Quantum Max Cut on a graph with 13 vertices and 22 edges

On 13 qubits, hᵢⱼ = (1 − SWAPᵢⱼ)/2 projects on a singlet. Bound the top eigenvalue λ of Σ hᵢⱼ over the 22 edges 1–2, 1–4, 1–12, 2–3, 2–8, 3–4, 3–5, 3–10, 4–5, 4–11, 5–6, 6–7, 6–8, 7–8, 7–13, 8–9, 9–10, 9–12, 10–11, 11–12, 11–13, 12–13.

Bounds are rounded outwards (lower ones down, upper ones up). Percentages come from the printed bounds, and the share of λ that the matching achieves is rounded down.

Any state's score bounds λ from below. A maximum cut, {1,3,6,8,9,11,13} | {2,4,5,7,10,12}, misses 4–5, 6–8, 8–9, 11–13, and scores 18/2 as a product state. Singlets on the matching 1–12, 3–10, 4–11, 5–6, 7–13, 8–9 leave 1/4 on the other edges, and score 6 + 16/4 = 10.

From above, a star of d edges has Σh ≤ (d+1)/2, so the positive parts of 2⟨h⟩ − 1 form a fractional matching. Its dual, yᵢ + yⱼ ≥ 1 with y = 1/2 on every vertex, gives λ ≤ (22 + 6.5)/2 = 14.25.

Squares of Hermitian operators are nonnegative, and expand by h² = h and {hᵢⱼ, hᵢₖ} = (hᵢⱼ + hᵢₖ − hⱼₖ)/2. Images are under (1 10)(2 9)(3 12)(4 11)(5 13)(6 7).
  (2 − (h₁,₂ + h₁,₄ + h₁,₁₂))² = 4 − 2(h₁,₂ + h₁,₄ + h₁,₁₂) − 0.5(h₂,₄ + h₂,₁₂ + h₄,₁₂), weight 68, 2 images
  (2 − (h₁,₂ + h₂,₃ + h₂,₈))² = 4 − 2(h₁,₂ + h₂,₃ + h₂,₈) − 0.5(h₁,₃ + h₁,₈ + h₃,₈), weight 70, 2 images
  (5 − 2(h₁,₄ + h₃,₄ + h₄,₅ + h₄,₁₁))² = 25 − 10(h₁,₄ + h₃,₄ + h₄,₅ + h₄,₁₁) − 2(h₁,₃ + h₁,₅ + h₁,₁₁ + h₃,₅ + h₃,₁₁ + h₅,₁₁), weight 14, 2 images
  (2 − (h₃,₅ + h₄,₅ + h₅,₆))² = 4 − 2(h₃,₅ + h₄,₅ + h₅,₆) − 0.5(h₃,₄ + h₃,₆ + h₄,₆), weight 56, 2 images
  (9 − 6h₅,₆ − 4(h₆,₇ + h₆,₈))² = 81 − 48h₅,₆ − 36(h₆,₇ + h₆,₈) − 12(h₅,₇ + h₅,₈) − 8h₇,₈, weight 3, 2 images
  (7 − 3(h₂,₈ + h₆,₈ + h₇,₈ + h₈,₉))² = 49 − 19.5(h₂,₈ + h₆,₈ + h₇,₈ + h₈,₉) − 4.5(h₂,₆ + h₂,₇ + h₂,₉ + h₆,₇ + h₆,₉ + h₇,₉), weight 7
  (9 − 4(h₁,₁₂ + h₉,₁₂ + h₁₂,₁₃) − 3h₁₁,₁₂)² = 81 − 34(h₁,₁₂ + h₉,₁₂ + h₁₂,₁₃) − 27h₁₁,₁₂ − 8(h₁,₉ + h₁,₁₃ + h₉,₁₃) − 6(h₁,₁₁ + h₉,₁₁ + h₁₁,₁₃), weight 4, 2 images
The weighted sum is ≥ 0, with constant 2×68×4 + 2×70×4 + 2×14×25 + 2×56×4 + 2×3×81 + 7×49 + 2×4×81 = 3729. Dropping non-edges, each coefficient of −h should reach 276:
  1–2, 9–10: 68×2 + 70×2 = 276
  1–4, 10–11: 68×2 + 14×10 = 276
  1–12, 3–10: 68×2 + 4×34 = 272, short by 4 each
  2–3, 9–12: 70×2 + 4×34 = 276
  2–8, 8–9: 70×2 + 7×19.5 = 276.5
  3–4, 11–12: 14×10 + 56×0.5 + 4×27 = 276
  3–5, 12–13: 14×2 + 56×2 + 4×34 = 276
  4–5, 11–13: 14×10 + 56×2 + 4×6 = 276
  4–11: 2×14×10 = 280
  5–6, 7–13: 56×2 + 3×48 = 256, short by 20 each
  6–7: 2×3×36 + 7×4.5 = 247.5, short by 28.5
  6–8, 7–8: 3×36 + 3×8 + 7×19.5 = 268.5, short by 7.5 each
Since h ≤ 1, λ ≤ (3729 + 91.5)/276 < 13.8424.

Diagonalization certifies 12.1351 ≤ λ ≤ 12.1352. Measured from the lower end, the stars are 17% off and these squares 14%. At level k of a hierarchy, a semidefinite program finds the best sum of squares of degree-k polynomials in Paulis or swaps:
  Pauli level 1 (42 moments): λ ≤ 17.2507, 42% off
  swap level 1 (1137 moments, 0.6 s): λ ≤ 12.7794, 5.3% off
  Pauli level 2 (1137 moments, 1 s): λ ≤ 12.4633, 2.7% off

Uncertified ⟨h⟩ at swap level 1 (in brackets, the top eigenstate), for one edge of each symmetry class: 0.64 (0.69) on 1–2, 0.65 (0.63) on 1–4, 0.62 (0.55) on 1–12, 0.64 (0.70) on 2–3, 0.59 (0.41) on 2–8, 0.50 (0.60) on 3–4, 0.46 (0.30) on 3–5, 0.47 (0.35) on 4–5, 0.63 (0.65) on 4–11, 0.80 (0.87) on 5–6, 0.47 (0.39) on 6–7, 0.49 (0.45) on 6–8. The relaxation puts 24.351 on the 78 pairs within {1…13}, where a total spin ≥ 1/2 allows (13 − 1)(13 + 3)/8 = 24. That constraint alone gives 12.6386, closing 22% of the gap.

By the printed squares alone, the matching achieves 10/13.8424 ≥ 72.2% of λ. With an integral matching the star formula would read (22 + 6)/2 = 14, and the squares prove that too.